Moment hierarchy for a compass–Heisenberg-type model on an eight-coordinated tetragonal net, K = (−1, −1), J = −0.2

Spins 1/2 with Pauli matrices σ = (X, Y, Z) sit on an infinite eight-coordinated tetragonal net. Its 3D cell has two sites (A1, A2), and A2(−1,1,1) is A2 shifted by (−1,1,1) cells. Each cell's eight bonds form two symmetry classes:
class 1, K₁ = −1: x-bonds A1–A2, A1–A2(−1,1,1); y-bonds A1–A2(−1,0,−1), A1–A2(0,1,−1) (making separate nets)
class 2, K₂ = −1: z-bonds A1–A1(1,0,0), A1–A1(1,0,−1), A2–A2(0,1,0), A2–A2(0,1,1) (making sheets)
H = Σ K σᵞᵢσᵞⱼ + J Σ σᵢ·σⱼ counts each bond once, with J = −0.2. Here γ is the bond's own axis. Bound the ground-state energy per site, e.

Bounds and proved ranges are rounded outwards (lower ends down, upper ends up). Gaps and percentages come from the printed numbers.

Let k₁, k₂ be the means of ⟨σᵞσᵞ⟩ over each class and c₁, c₂ those of ⟨σ·σ⟩ over each class. Then e = −2k₁ − 2k₂ − 0.4 c₁ − 0.4 c₂. A symmetry that permutes the bonds' axes permutes X, Y and Z with them, by a rotation that includes time reversal if the permutation is odd. One bond is diagonal in Bell states, with levels 1.6, 0.8, −1.2, −1.2. Term by term, e ≥ −4 × 1.2 = −4.8000.

Any state bounds e from above. These repeat a unit along the given cell vectors, perhaps with commuting or disjoint gates on top, so that interval arithmetic can evaluate them on the infinite lattice.
optimized unit | repeated by | e ≤
two unentangled spins | (1,0,0) (0,1,0) (0,0,1) | −2.8 + 10⁻⁶
two spins with 8 commuting gates exp(−iθSᶻSᶻ), one a bond, in local axes | (1,0,0) (0,1,0) (0,0,1) | −2.8913
one 16-site cluster | (2,0,−2) (1,0,1) (0,2,1) | −2.8350
one 14-site cluster joined by three 4-site and one 2-site gate | (1,1,−1) (1,0,2) (1,−1,−2) | −2.8595

The matrix ⟨P†Q⟩ over any list of operators is positive semidefinite in every state. A ground state averaged over symmetries keeps its energy, so entries can be equated under translations and 8 point operations, and many vanish or coincide by spin symmetries and time reversal. Optimizing over the remaining entries, or moments, is a semidefinite program, whose dual certificate is verified in interval arithmetic. The list is centred on A1, with 1 included, and reach is the sum of an operator's sites' distances from the centre, in bonds. For example, with A1, A2, A2(−1,0,−1), A1(1,0,0) as sites 0 to 3, the matrix's real part includes
P \ Q | X₀ | X₁ | X₂ | iZ₀Y₂ | iZ₀Y₃
X₀ | 1 | k₁ | ⟨X₀X₂⟩ | k₁ | ⟨Y₀Y₃⟩
X₁ | k₁ | 1 | ⟨X₁X₂⟩ | 0 | 0
X₂ | ⟨X₀X₂⟩ | ⟨X₁X₂⟩ | 1 | −⟨Z₀Z₂⟩ | 0
iZ₀Y₂ | k₁ | 0 | −⟨Z₀Z₂⟩ | 1 | ⟨Y₂Y₃⟩
iZ₀Y₃ | ⟨Y₀Y₃⟩ | 0 | 0 | ⟨Y₂Y₃⟩ | 1

rung | operators added (how many) | moments | e ≥ | relative gap to −2.8913 | uncertified k₁, k₂, c₁, c₂ | seconds
1 | X, Y, Z to reach 1 (27); H's own bond strings to reach 1 (24) | 30 | −3.1048 | 7.4% | 0.35, 0.84, 0.89, 0.92 | <0.1
2 | X, Y, Z to reach 3 (537) | 583 | −3.0819 | 6.6% | 0.33, 0.85, 0.88, 0.95 | 1
3 | other Pauli strings on bonds to reach 1 (48) | 583 | −2.9109 | 0.68% | 0.12, 0.95, 0.97, 0.96 | 2
4 | H's own bond strings to reach 4 (264) | 3648 | −2.9109 | 0.68% | 0.12, 0.95, 0.97, 0.96 | 16

Starting from rung 3's −2.9109, each group of operators is either dropped or extended by one shell:
operators | e ≥ if dropped | next reach (how many) | moments | e ≥ if extended
X, Y, Z | −3.1048 | not run | – | –
H's own bond strings | −2.9109 | 3 (192) | 2826 | −2.9109
other Pauli strings on bonds | −3.0819 | not run | – | –
Dropping X, Y, Z costs most, 0.1939 or 989% of that rung's gap.

Rung 3 raises the −4.8000 found by hand to −2.9109, with a separate certificate that isn't printed. So −2.9109 ≤ e ≤ −2.8913, which is 0.0913 to 0.1109 below the unentangled state's −2.8. Minimizing and maximizing a mean under rung 3 and e ≤ −2.8913 bounds it too.
symmetry-averaged mean | rung 4, uncertified | best trial state | proved range
k₁ | 0.117 | 0.090 | 0.065 to 0.173
k₂ | 0.952 | 0.967 | 0.896 to 0.985
c₁ | 0.971 | 0.975 | not run
c₂ | 0.964 | 0.967 | 0.907 to 0.992

At other values of J, rung 3 and a state with commuting gates, its repeating unit and angles chosen afresh for each row, give these bounds, beside the rung's uncertified means:
J | e ≥ | e ≤ | relative gap | k₁ | k₂ | c₁ | c₂
−0.8 | −5.2698 | −5.2518 | 0.34% | 0.07 | 0.98 | 0.99 | 0.99
−0.6 | −4.4789 | −4.4606 | 0.41% | 0.08 | 0.97 | 0.99 | 0.99
−0.4 | −3.6913 | −3.6729 | 0.50% | 0.10 | 0.96 | 0.98 | 0.98
0 | −2.1566 | −2.1221 | 1.6% | 0.17 | 0.91 | 0.17 | 0.91
0.2 | −2.0580 | −2.0469 | 0.54% | 0.10 | 0.96 | −0.78 | 0.95
0.6 | −2.2220 | −2.2078 | 0.64% | 0.47 | −0.07 | −0.06 | −1.12